Second-order bounds on the local spin of Ga in GaH₃

GaH₃ is trigonal planar, in the yz plane with one bond along z. It has Ga–H = 1.57 Å. Ĥ is the Coulomb Hamiltonian of 6 electrons (28 more are frozen) in 7 orbitals: 5a₁′² 4e′⁴ of Hartree–Fock (RHF) in cc-pVDZ, and the 4 virtual combinations closest to the STO-3G space. Its rounded integrals define a finite-basis problem, not the continuum one. Energies are in Eh, with totals counted from E(RHF) = −1924.928 Eh. The Fock levels are 5a₁′ −0.599 (57% on Ga), 4e′ −0.427 (60% on H), 3a₂″ 0.131 (100% on Ga), 6a₁′ 0.339 (57% on H) and 5e′ 0.504 (61% on Ga). Percentages are uncertified weights of orbitals on sets of like atoms and, below, of vectors in excitations i → a of the RHF determinant (only the largest are listed).

ψ is the lowest of 152 ¹A₁ states (in C₂v), and A is the local spin of Ga, S² of the electrons in its valence atomic orbitals. Operators are projected on these states. Atomic orbitals are the valence STO-3G functions, projected on the active orbitals and Löwdin-orthogonalized. Enclose ⟨A⟩ in ψ with a width quadratic in the error of the trial states φ: Ritz vectors in the Hartree–Fock determinant's Krylov spaces. A sharp floor under the second level may be used. Bounds are rounded outwards. Widths are taken from the printed bounds; other table entries, intermediate steps and diagnostics use unrounded values.

As exceptions, shares of the width and ratios quoted in the text come from the printed numbers. The bound s on the sine of φ's angle to ψ is rounded up.

On the ¹A₁ states, verified factorizations give A₋ = 0 ≤ A ≤ A₊ = 3.75. The second ¹A₁ level (65% 4e′ → 6a₁′), rounded down, is β = 0.455. A verified Cholesky factorization of Ĥ − β plus a rank-one term proves that only ψ lies below it (this step needs the whole matrix, and is not timed below). Let E and a be the means in φ, r = (Ĥ − E)φ, σ = ‖r‖ and f = (A − a)φ. By Temple and Eckart, the sine of φ's angle to ψ is at most s = σ/√(σ² + (β − E)²).

For x ⊥ φ, subtracting [Ĥ, |x⟩⟨φ| − |φ⟩⟨x|] from A leaves ⟨A⟩ unchanged since ψ is an eigenstate (the hypervirial theorem). In φ, the mean becomes a′ = a − 2⟨r, x⟩ and the spread ρ = ‖f − Kx‖, where K is Ĥ − E projected off φ. Splitting ψ along and across φ then puts ⟨A⟩ between a′ ∓ 2sρ + s²(A∓ − a′ ∓ 2σ‖x‖), and solving Kx ≈ f removes the term linear in s.

Krylov 6 has E = −0.0406 and σ = 0.002646, so s = 0.002646/√(0.002646² + 0.4956²) ≈ 0.00534. It has a = 1.291632, ‖f‖ = 1.084 and ⟨r, f⟩ = 0.000320. On f, K has mean 0.97543 and root mean square 1.0002, so the best multiple is x = (0.97543/1.0002²) f = 0.975 f, with ρ = 1.084×√(1 − (0.97543/1.0002)²) ≈ 0.240. With x minimizing ρ among m vectors f, Kf, …:
m | ms | ρ | ‖x‖ | a′ | 2sρ | lower | upper
0 | – | 1.08 | 0 | 1.291632 | 0.0116 | 1.280 | 1.304
1 | 1 | 0.240 | 1.06 | 1.291008 | 0.00256 | 1.2884 | 1.2937
2 | 5 | 0.100 | 1.18 | 1.290606 | 0.00107 | 1.2895 | 1.2918
4 | 8 | 0.0123 | 1.23 | 1.290433 | 0.000132 | 1.29026 | 1.29064
8 | 12 | 0.000424 | 1.23 | 1.290432 | 4.53×10⁻⁶ | 1.29039 | 1.29051
16 | 17 | 1.30×10⁻⁷ | 1.23 | 1.290432 | 1.38×10⁻⁹ | 1.29039 | 1.29051

At m = 8 the bounds are 1.290432 − 4.53×10⁻⁶ − 2.85×10⁻⁵×(1.290 + 0.0065) and 1.290432 + 4.53×10⁻⁶ + 2.85×10⁻⁵×(2.460 + 0.0065). The two terms in ρ are then 7.5% of the width, against 97% at m = 0. The last x is 33% 4e′² → 5e′², 29% 5a₁′ 4e′ → 6a₁′ 5e′ and 13% 5a₁′² → 6a₁′², and its largest contributions to a′ − a are −0.00056 (5a₁′ → 6a₁′), −0.00048 (4e′ → 5e′) and 0.00026 (4e′² → 6a₁′²).

Diagonalization gives 1.2904294, from which these errors are counted. Each row uses the first m within 15% of its best width, and the last column divides its width by 0.206, the distance from RHF's 1.084 to the uncertified true 1.290 (A₋ or A₊ marks a bound no better than that):
φ | dimension | σ | s | error of a | of the last a′ | width at m = 0 | m used | lower | upper | relative width
RHF | 1 | 0.215 | 0.427 | −0.21 | 0.014 | 2.4 | 4 | 0.95 | 1.87 | 4.5
Krylov 2 | 2 | 0.0631 | 0.127 | −0.0032 | 0.0013 | 0.61 | 8 | 1.268 | 1.334 | 0.32
Krylov 4 | 4 | 0.0117 | 0.0237 | 0.011 | 2.3×10⁻⁵ | 0.12 | 8 | 1.2896 | 1.2919 | 0.011
Krylov 6 | 6 | 0.00265 | 0.00534 | 0.0012 | 2.6×10⁻⁶ | 0.024 | 8 | 1.29039 | 1.29051 | 0.00058
Krylov 8 | 8 | 0.000341 | 0.000689 | 7.4×10⁻⁵ | 3.8×10⁻⁸ | 0.0030 | 16 | 1.2904288 | 1.2904307 | 9.2×10⁻⁶

From Krylov 2 to Krylov 8, s falls 180-fold, the plain width 200-fold and the corrected one 35000-fold. The RHF value, 1.08393819, is first excluded by Krylov 2, and Krylov 8 proves that correlation in this space raises ⟨A⟩ by 0.2064906 to 0.2064926.

Changing Ga–H from 1.57 Å, with new orbitals, Krylov 8 gives:
Ga–H | RHF | range | s | m | ρ | a′ | lower | upper
1.40 Å | 1.1 | [0, 3.75] | 0.00057 | 16 | 1.4×10⁻⁷ | 1.2948303 | 1.2948299 | 1.2948312
1.80 Å | 1.05 | [0, 3.75] | 0.0019 | 16 | 1.3×10⁻⁷ | 1.271313 | 1.271308 | 1.271322
2.10 Å | 0.99 | [0, 3.75] | 0.0066 | 16 | 1.4×10⁻⁷ | 1.19727 | 1.19722 | 1.19739
2.50 Å | 0.86 | [0, 3.75] | 0.034 | 8 | 0.0019 | 0.9477 | 0.9464 | 0.9510

So ⟨A⟩ falls at each step from 1.40 Å to 2.50 Å.